Two strictly correlated electrons in a dome-shaped dot with a dome-shaped core

In the continuous plane, two electrons have a density ρ that is the sum of a part ∝ (1 − r²/4)² for r < 2, holding 1.2, and a part ∝ (1 − r²/100) for r < 10, holding 0.8. Pairs at distance d repel with w = 1/d − 1/√(d² + 4). V is the least mean repulsion of any plan, a joint distribution of the two positions with density ρ.

Bounds on the repulsion are rounded outwards (lower ones down, upper ones up). Gaps come from the printed numbers.

The distance is at most r₁ + r₂, with equality on opposite sides of the centre. Its mean is therefore at most ∫rρ = 1.2·(32/35) + 0.8·(16/3) ≈ 5.364, and as w is falling and convex, V ≥ w(∫rρ) ≥ 0.0117. Convexity also makes it best to match small radii with large ones, since swapping partners brings two distances closer together whenever one pair has both larger radii. With N(r) the mean number within r, the optimal plan has N(r₁) = t and N(r₂) = 2 − t, for t uniform in (0, 1). The two radii meet at r = 1.31.

To bound its energy, cut t into K equal slices. Since w is convex, a pair's mean repulsion in a slice is at least w at its mean distance (Jensen), and at most the chord of w there, drawn across all distances that the positions' ranges allow (w at the least, if they are unbounded). For K = 5, with the chords from unrounded radii:
t | inner radius | outer radius | mean distance | repulsion ≥ | ≤
0 to 0.2 | 0 to 0.481 | 7.07 to 10.0 | 0.317 + 8.13 | 0.0031 | 0.0039
0.2 to 0.4 | 0.481 to 0.703 | 5.41 to 7.07 | 0.596 + 6.23 | 0.0059 | 0.0066
0.4 to 0.6 | 0.703 to 0.896 | 3.66 to 5.41 | 0.801 + 4.56 | 0.0117 | 0.0140
0.6 to 0.8 | 0.896 to 1.09 | 1.64 to 3.66 | 0.991 + 2.54 | 0.0367 | 0.0540
0.8 to 1 | 1.09 to 1.31 | 1.31 to 1.64 | 1.193 + 1.451 | 0.0765 | 0.0797

Averaging over the slices, with the last upper bound standing for V in gap/V:
K | V ≥ | V ≤ | gap/V | time
1 | 0.0117 | 0.2070 | 698% | <0.01 s
2 | 0.0217 | 0.0490 | 98% | <0.01 s
5 | 0.02678 | 0.03164 | 17% | <0.01 s
20 | 0.02790 | 0.02823 | 1.2% | 0.03 s
100 | 0.0279692 | 0.0279825 | 0.048% | 0.09 s
500 | 0.02797183 | 0.02797240 | 0.0020% | 0.4 s

The dual certificate is the Kantorovich potential u, with u′(r) = w′(r + f), where f is the partner's radius, and u(∞) = 0. Then u(r₁) + u(r₂) − w(d) is greatest on the plan, where it equals 0.1272, so V = ∫ρu − 0.1272. Uncertified values:
r | N(r) | f | w(r + f) | u(r) | u(f)
0.1 | 0.009 | 9.45 | 0.0022 | 0.1271 | 0.0023
0.24 | 0.052 | 8.63 | 0.0028 | 0.1270 | 0.0029
0.41 | 0.148 | 7.55 | 0.0038 | 0.1268 | 0.0041
0.6 | 0.301 | 6.214 | 0.0059 | 0.1265 | 0.0067
0.75 | 0.447 | 5.022 | 0.0095 | 0.1260 | 0.0108
0.9 | 0.604 | 3.62 | 0.0189 | 0.1249 | 0.0213
1 | 0.710 | 2.41 | 0.0403 | 0.1230 | 0.0445
1.2 | 0.908 | 1.43 | 0.0776 | 0.1108 | 0.0941
1.4 | 1.072 | 1.2217 | 0.0782 | 0.0962 | 0.1092
2.5 | 1.297 | 0.994 | 0.0378 | 0.0418 | 0.1232
5.4 | 1.599 | 0.704 | 0.0081 | 0.0092 | 0.1262
7.5 | 1.847 | 0.418 | 0.0038 | 0.0042 | 0.1268